Counting the bound states of the well r(1 + r)e^(−r)

In the continuum in three dimensions, H = −∇² + V(r) (ħ = 1, mass ½), with V(r) = −10r(1 + r)e^(−r). For E = 0, −2 and −5, limit the number N(ℓ) of levels below E with angular momentum ℓ, and the total Σ(2ℓ + 1)N(ℓ).

Limits and their constants are rounded outwards to the digits shown (lower ones down, upper ones up), before being turned into whole counts. The tables' limits and the percentages come from the printed numbers.

In t = ln r, N(ℓ) counts the levels of −d²/dt² − q below −λ², where λ = ℓ + ½ and q = r²(E − V). At E = 0, q = 10r³(1 + r)e^(−r), which peaks at r ≈ 3.8. As q ≤ 58.93 ≤ 8.5², only ℓ ≤ 7 can count (Hardy). Each nodal interval needs its own share of ∫q₊^p dt, where q₊ = max(q, 0) (Bargmann for p = 1, otherwise Glaser–Martin–Grosse–Thirring):
∫q₊ dt = 80, times 1/2, gives N ≤ 40.00/λ
∫q₊² dt = 13125/4 ≈ 3281.3, times 3/16, gives N ≤ 615.3/λ³
∫q₊⁴ dt ≈ 7993460, times 945/8192, gives N ≤ 922100/λ⁷
Solvable wells in t, with y ∝ r^b, give both limits. Morse's c + A(2y − y²) has ⌈(√A − √(λ² − c))/|b| − ½⌉ levels. Pöschl and Teller's c + Ay/(1 + y)² has ⌈(√(A + b²/4) − 2√(λ² − c))/b − ½⌉ levels. A negative count means none. Interval arithmetic proves:
(a) Aimed at ℓ = 5, y = √(r/3.8) allows q ≥ −292.63 + 350(2y − y²), so N ≥ ⌈36.916 − 2√(λ² + 292.63)⌉.
(b) Aimed at ℓ = 0, y = (r/3.4)^(5/2) allows q ≥ −9.95 + 252y/(1 + y)², so N ≥ ⌈5.869 − 4√(λ² + 9.95)/5⌉.
(c) Aimed at ℓ = 5, y = (r/3.7)³ allows q ≤ 7.99 + 208y/(1 + y)², so N ≤ ⌈13/3 − 2√(λ² − 7.99)/3⌉ for λ² > 7.99.
(d) Aimed at ℓ = 0, y = (r/3.3)³ allows q ≤ 0.08 + 308y/(1 + y)², so N ≤ ⌈5.372 − 2√(λ² − 0.08)/3⌉.
The table has the three integral limits that depend on λ, which are to be rounded down, and the lettered ones, which are to be rounded up. Then come the range that all the limits prove, and the true N from a validated node count.
ℓ | p=1 | p=2 | p=4 | (a) | (b) | (c) | (d) | proved | N
0 | 80.0 | 4930 | 119000000 | 2.68 | 3.31 | none | 5.10 | 4–6 | 5
1 | 26.7 | 183 | 54000 | 2.57 | 3.07 | none | 4.39 | 4–5 | 4
2 | 16.0 | 39.4 | 1520 | 2.33 | 2.64 | none | 3.72 | 3–4 | 4
3 | 11.5 | 14.4 | 144 | 1.99 | 2.09 | 2.96 | 3.05 | 3 | 3
4 | 8.89 | 6.76 | 24.7 | 1.53 | 1.47 | 1.9991 | 2.38 | 2 | 2
5 | 7.28 | 3.70 | 6.06 | 0.97 | 0.79 | 1.19 | 1.72 | 1–2 | 2
6 | 6.16 | 2.25 | 1.89 | 0.31 | 0.08 | 0.44 | 1.05 | 1 | 1
7 | 5.34 | 1.46 | 0.70 | −0.45 | −0.65 | −0.29 | 0.38 | 0 | 0
The total, 111, is bracketed by 4 + 12 + 15 + 21 + 18 + 11 + 13 = 94 and 6 + 15 + 20 + 21 + 18 + 22 + 13 = 115. For ℓ ≤ 7, Bargmann alone allows 617, and all the integrals 415. Numerically, as λ rises from ½, N drops at λ ≈ 0.8736, 2.6061, 4.1667, 5.6275 and 7.0208. These have Σλ ≈ 20.2947 and Σλ³ ≈ 614.989, which are 51% and 99.9% of their Lieb–Thirring limits, 40.00 and 615.3.

At E = −2, q = 10r³(1 + r)e^(−r) − 2r², which peaks at r ≈ 3.1 and vanishes at 0.204 and 5.02. As q ≤ 35.82 ≤ 6.5², only ℓ ≤ 5 can count. The integrals are about 36.620, 933.19 and 851400, so N ≤ 18.31/λ, 175.0/λ³ and 98220/λ⁷.
(a) Aimed at ℓ = 4, y = (r/3.1)^(5/4) allows q ≥ −24.96 + 60(2y − y²), so N ≥ ⌈5.696 − 4√(λ² + 24.96)/5⌉.
(b) Aimed at ℓ = 0, y = (r/3.3)² allows q ≥ −1.25 + 35(2y − y²), so N ≥ ⌈2.458 − √(λ² + 1.25)/2⌉.
(c) Aimed at ℓ = 4, y = (r/2.9)⁴ allows q ≤ 6.87 + 124y/(1 + y)², so N ≤ ⌈2.329 − √(λ² − 6.87)/2⌉ for λ² > 6.87.
(d) Aimed at ℓ = 0, y = (r/2.9)³ allows q ≤ 148y/(1 + y)², so N ≤ ⌈3.586 − 2λ/3⌉.
ℓ | p=1 | p=2 | p=4 | (a) | (b) | (c) | (d) | proved | N
0 | 36.7 | 1400 | 12600000 | 1.67 | 1.84 | none | 3.26 | 2–4 | 3
1 | 12.3 | 51.9 | 5750 | 1.52 | 1.52 | none | 2.59 | 2–3 | 2
2 | 7.33 | 11.2 | 161 | 1.22 | 1.08 | none | 1.92 | 2 | 2
3 | 5.24 | 4.09 | 15.3 | 0.81 | 0.62 | 1.17 | 1.26 | 1–2 | 1
4 | 4.07 | 1.93 | 2.63 | 0.31 | 0.13 | 0.51 | 0.59 | 1 | 1
5 | 3.33 | 1.06 | 0.65 | −0.25 | −0.35 | −0.08 | −0.08 | 0 | 0
The total, 35, is bracketed by 2 + 6 + 10 + 7 + 9 = 34 and 4 + 9 + 10 + 14 + 9 = 46.

At E = −5, q = 10r³(1 + r)e^(−r) − 5r², which peaks at r ≈ 2.4 and vanishes at 0.561 and 3.40. As q ≤ 13.86 ≤ 4.5², only ℓ ≤ 3 can count. The integrals are about 11.043, 110.43 and 15105, so N ≤ 5.522/λ, 20.71/λ³ and 1743/λ⁷.
(a) Aimed at ℓ = 0, y = (r/2.4)² allows q ≥ −2.77 + 16(2y − y²), so N ≥ ⌈1.500 − √(λ² + 2.77)/2⌉.
(b) Aimed at ℓ = 2, y = (r/2.3)⁴ allows q ≤ 1 + 52y/(1 + y)², so N ≤ ⌈1.371 − √(λ² − 1)/2⌉ for λ² > 1.
(c) Aimed at ℓ = 0, y = (r/2.2)⁴ allows q ≤ 0.01 + 60y/(1 + y)², so N ≤ ⌈1.500 − √(λ² − 0.01)/2⌉.
ℓ | p=1 | p=2 | p=4 | (a) | (b) | (c) | proved | N
0 | 11.1 | 166 | 224000 | 0.63 | none | 1.26 | 1–2 | 1
1 | 3.69 | 6.14 | 103 | 0.37 | 0.82 | 0.76 | 1 | 1
2 | 2.21 | 1.33 | 2.86 | −0.01 | 0.23 | 0.26 | 0–1 | 1
3 | 1.58 | 0.49 | 0.28 | −0.44 | −0.30 | −0.24 | 0 | 0
The total, 9, is bracketed by 1 + 3 = 4 and 2 + 3 + 5 = 10.